Bounds from closed walks for the Falicov–Kimball model on a two-dimensional net with four-rings, hexagons and five sites per cell at n = 1

Spin-½ electrons move on an infinite two-dimensional lattice with sites A, B, C, D and E in each cell. Each cell's bonds, with the far end's cell offset in brackets, are of four types:
  α: A–D, C–D
  β: A–E, C–E
  γ: B–E, B–E(1,0)
  δ: E–E(1,1)
Coordination numbers are 2 for A, B, C and D, and 6 for E.

  H = −Σ_bonds t↑ T↑_ij + Σ_sites U d_i,

with T↑_ij = c†_i↑ c_j↑ + h.c., n_i = n_i↑ + n_i↓ and d_i = n_i↑ n_i↓. Here t↑ = 1 and U = 12. There is n = 1 electron per site, with any magnetization, and e is the ground-state energy per site. What do closed walks prove about e and ⟨d⟩?

Bounds are rounded outwards (lower ones down, upper ones up).

The Langer–Mattis bound. The lattice is bipartite, so averaging over particle–hole conjugation makes every ⟨n_iσ⟩ = ½. Then b_iσ = (2n_i,−σ − 1)c_iσ has {b, b†} = 1 and ⟨{c, b†}⟩ = 0, so c and b obey Pauli's principle as two orbitals would. Since d = (c†b + b†c)/4 + n_σ/2, H is quadratic in them apart from U/4 per site, and a level ε of the spin-up hopping matrix gives the block [[ε, 3], [3, 0]] for spin up, which takes all of U. Filling the negative levels gives
  e ≥ 3 − avg √(0.25ε² + 9),
where avg is the mean over that matrix's spectrum. Freezing the down spins on either sublattice, with equal probability, puts the up spins in a staggered potential ±6, so
  e ≤ 3 − avg √(0.25ε² + 9). The two expressions agree, so this is the exact energy.

At wave vector k the levels solve ε⁵ + (2 cos(k₁ + k₂))ε⁴ − (6 + 2 cos k₁)ε³ − (4 cos(k₁ + k₂))ε² + (4 + 4 cos k₁)ε = 0. Let w count the walks of j steps to each site. Then Σw², averaged over the start, is M_2j = avg ε^2j.
  From A (and likewise C), by j:
    1: 1 on D, E. Σw² = 2.
    2: 2 on A, C; 1 on E(−1,−1), B(−1,0), B, E(1,1). Σw² = 12.
    3: 8 on E; 4 on D; 1 on E(−2,−2), B(−2,−1), A(−1,−1), B(−1,−1), C(−1,−1), E(−1,0), B(0,1), E(1,0), A(1,1), B(1,1), C(1,1), E(2,2). Σw² = 92.
    4: 13 on E(−1,−1), E(1,1); 12 on A, C; 9 on B(−1,0), B; 2 on 6 sites; 1 on 16 sites. Σw² = 828.
    5: 68 on E; 24 on D; 18 on E(−2,−2), E(2,2); 16 on E(−1,0), E(1,0); 15 on 8 sites; 3 on 4 sites; 2 on 16 sites; 1 on 12 sites. Σw² = 8272.
  From B, by j:
    1: 1 on E, E(1,0). Σw² = 2.
    2: 2 on B; 1 on E(−1,−1), B(−1,0), E(0,−1), A, C, A(1,0), B(1,0), C(1,0), E(1,1), E(2,1). Σw² = 14.
    3: 7 on E, E(1,0); 2 on 4 sites; 1 on 18 sites. Σw² = 132.
    4: 14 on B; 13 on 4 sites; 9 on 4 sites; 8 on B(−1,0), B(1,0); 2 on 10 sites; 1 on 22 sites. Σw² = 1386.
    5: 66 on E, E(1,0); 26 on B(−1,−1), B(1,1); 19 on 4 sites; 18 on D, D(1,0); 15 on 14 sites; 3 on 4 sites; 2 on 20 sites; 1 on 18 sites. Σw² = 15440.
  From D, by j:
    1: 1 on A, C. Σw² = 2.
    2: 2 on D, E. Σw² = 8.
    3: 4 on A, C; 2 on E(−1,−1), B(−1,0), B, E(1,1). Σw² = 48.
    4: 16 on E; 8 on D; 2 on E(−2,−2), B(−2,−1), A(−1,−1), B(−1,−1), C(−1,−1), E(−1,0), B(0,1), E(1,0), A(1,1), B(1,1), C(1,1), E(2,2). Σw² = 368.
    5: 26 on E(−1,−1), E(1,1); 24 on A, C; 18 on B(−1,0), B; 4 on 6 sites; 2 on 16 sites. Σw² = 3312.
    6: 136 on E; 48 on D; 36 on E(−2,−2), E(2,2); 32 on E(−1,0), E(1,0); 30 on 8 sites; 6 on 4 sites; 4 on 16 sites; 2 on 12 sites. Σw² = 33088.
  From E, by j:
    1: 1 on E(−1,−1), B(−1,0), A, B, C, E(1,1). Σw² = 6.
    2: 6 on E; 2 on D; 1 on E(−2,−2), B(−2,−1), A(−1,−1), B(−1,−1), C(−1,−1), E(−1,0), B(0,1), E(1,0), A(1,1), B(1,1), C(1,1), E(2,2). Σw² = 52.
    3: 11 on E(−1,−1), E(1,1); 8 on A, C; 7 on B(−1,0), B; 2 on 6 sites; 1 on 16 sites. Σw² = 508.
    4: 52 on E; 16 on 3 sites; 14 on E(−1,0), E(1,0); 13 on 8 sites; 3 on 4 sites; 2 on 16 sites; 1 on 12 sites. Σw² = 5328.
Carried on to j = 6, this gives M_2 = (2 × 2 + 2 + 2 + 6)/5 = 2.8, M_4 = (2 × 12 + 14 + 8 + 52)/5 = 19.6, M_6 = (2 × 92 + 132 + 48 + 508)/5 = 174.4, M_8 = (2 × 828 + 1386 + 368 + 5328)/5 = 1747.6, M_10 = 18796.8 and M_12 = 211715.2.

In x = ε², the square root has negative even derivatives and positive odd ones. So Gauss's quadrature overestimates its mean, and Radau's, with an extra node at x = 0, underestimates it.
  One Gauss node, at M_2: e ≥ 3 − √(0.25 × 2.8 + 9) ≥ −0.1145.
  One Radau node, at M_4/M_2 = 7 with weight M_2²/M_4 = 0.4: 3 − (0.6) × 3 − (0.4)√(0.25 × 7 + 9) gives e ≤ −0.1114.
More nodes are zeros of the orthogonal polynomials P_(j+1) = εP_j − a_j P_(j−1), with a_j = 2.8, 4.2, 155/49, 6073/1519, ≈3.1871, ≈3.5705. Numbers marked ≈ are rounded from exact fractions, which the later steps use. An equation with ≈ has rounded coefficients, and the nodes solve the exact one. Each sum is of weight × square root, and its bound is certified from unrounded values.
  Gauss, to M_6: 49x² − 498x + 434 = 0 at 0.962671 and 9.200595; 0.776967 × 3.039847 + 0.223033 × 3.361569 ≈ 3.111602, so e ≥ −0.1117.
  Radau, to M_8: 217x² − 3073x + 7995 = 0 at 3.434796 and 10.726495; 0.455760 × 3.000000 + 0.416609 × 3.139857 + 0.127631 × 3.417839 ≈ 3.111595, so e ≤ −0.1115.
  Gauss, to M_10: x³ − 17.348x² + 69.234x − 28.228 ≈ 0 at 0.45915, 5.30906 and 11.58016; 0.62648 × 3.01907 + 0.28911 × 3.21361 + 0.08441 × 3.44892 ≈ 3.11160, so e ≥ −0.1116.
  Radau, to M_12: x³ − 20.919x² + 119.8x − 159.78 ≈ 0 at 1.916136, 6.876439 and 12.126335; 0.375240 × 3.000000 + 0.365055 × 3.078804 + 0.199768 × 3.274005 + 0.059937 × 3.468657 ≈ 3.111595, so e ≤ −0.1115.
Walks of 16, 24 or 32 steps give −0.11160 ≤ e ≤ −0.11159, in <0.1 s.

Anderson's bound instead spreads one cell of H − μN over equivalent terms of an operator h on the sites A00 B00 C00 D00 E00 E11, numbered from 1, and takes its lowest level over all particle numbers. Sites are named by position, so B10 is site B of cell (1,0). The best weights, at μ = 6, round to
  h = −2(T↑_14 + T↑_34)/2 − 2(T↑_15 + T↑_35)/2 − 2 T↑_25 − T↑_56 + 24(d_1 + d_3)/2 + 12 d_2 + 12 d_4 + 12 d_5 − 12(n_1 + n_3)/2 − 6 n_2 − 6 n_4 − 6 n_5.
With 0, 1, 2, … electrons the lowest levels are about 0.00, −8.66, −15.76, −21.76, −26.69, −30.787, −30.787, −30.787, −26.69, −21.76, −15.76, −8.66, 0.00. The proved minimum gives e ≥ [−30.78681 + 6 × 5]/5 ≥ −0.15737.
Below, U varies, and the best bounds' gap is relative to |upper bound|.
U | Langer–Mattis | cluster | upper bound | gap
3 | −0.31953 | −0.42489 | −0.31952 | last digit
6 | −0.20167 | −0.27770 | −0.20166 | last digit
12 | −0.11160 | −0.15737 | −0.11159 | last digit
24 | −0.05765 | −0.08206 | −0.05764 | last digit
48 | −0.02908 | −0.04151 | −0.02907 | last digit
The cluster is better in no row.

Thus, at U = 12, −0.11160 ≤ e ≤ −0.11159. The lower bound comes from walks of 32 steps, by a separate certificate that is not shown. Since e is concave in U with slope ⟨d⟩, the chord to U = 24 gives ⟨d⟩ ≥ (−0.05765 + 0.11159)/12 ≥ 0.004, and that to U = 6 gives ⟨d⟩ ≤ (−0.11159 + 0.20167)/6 ≤ 0.016. Uncertified, the exact formula's slope is 0.009, and a mean-field state with about the energy of the upper bound has 0.009.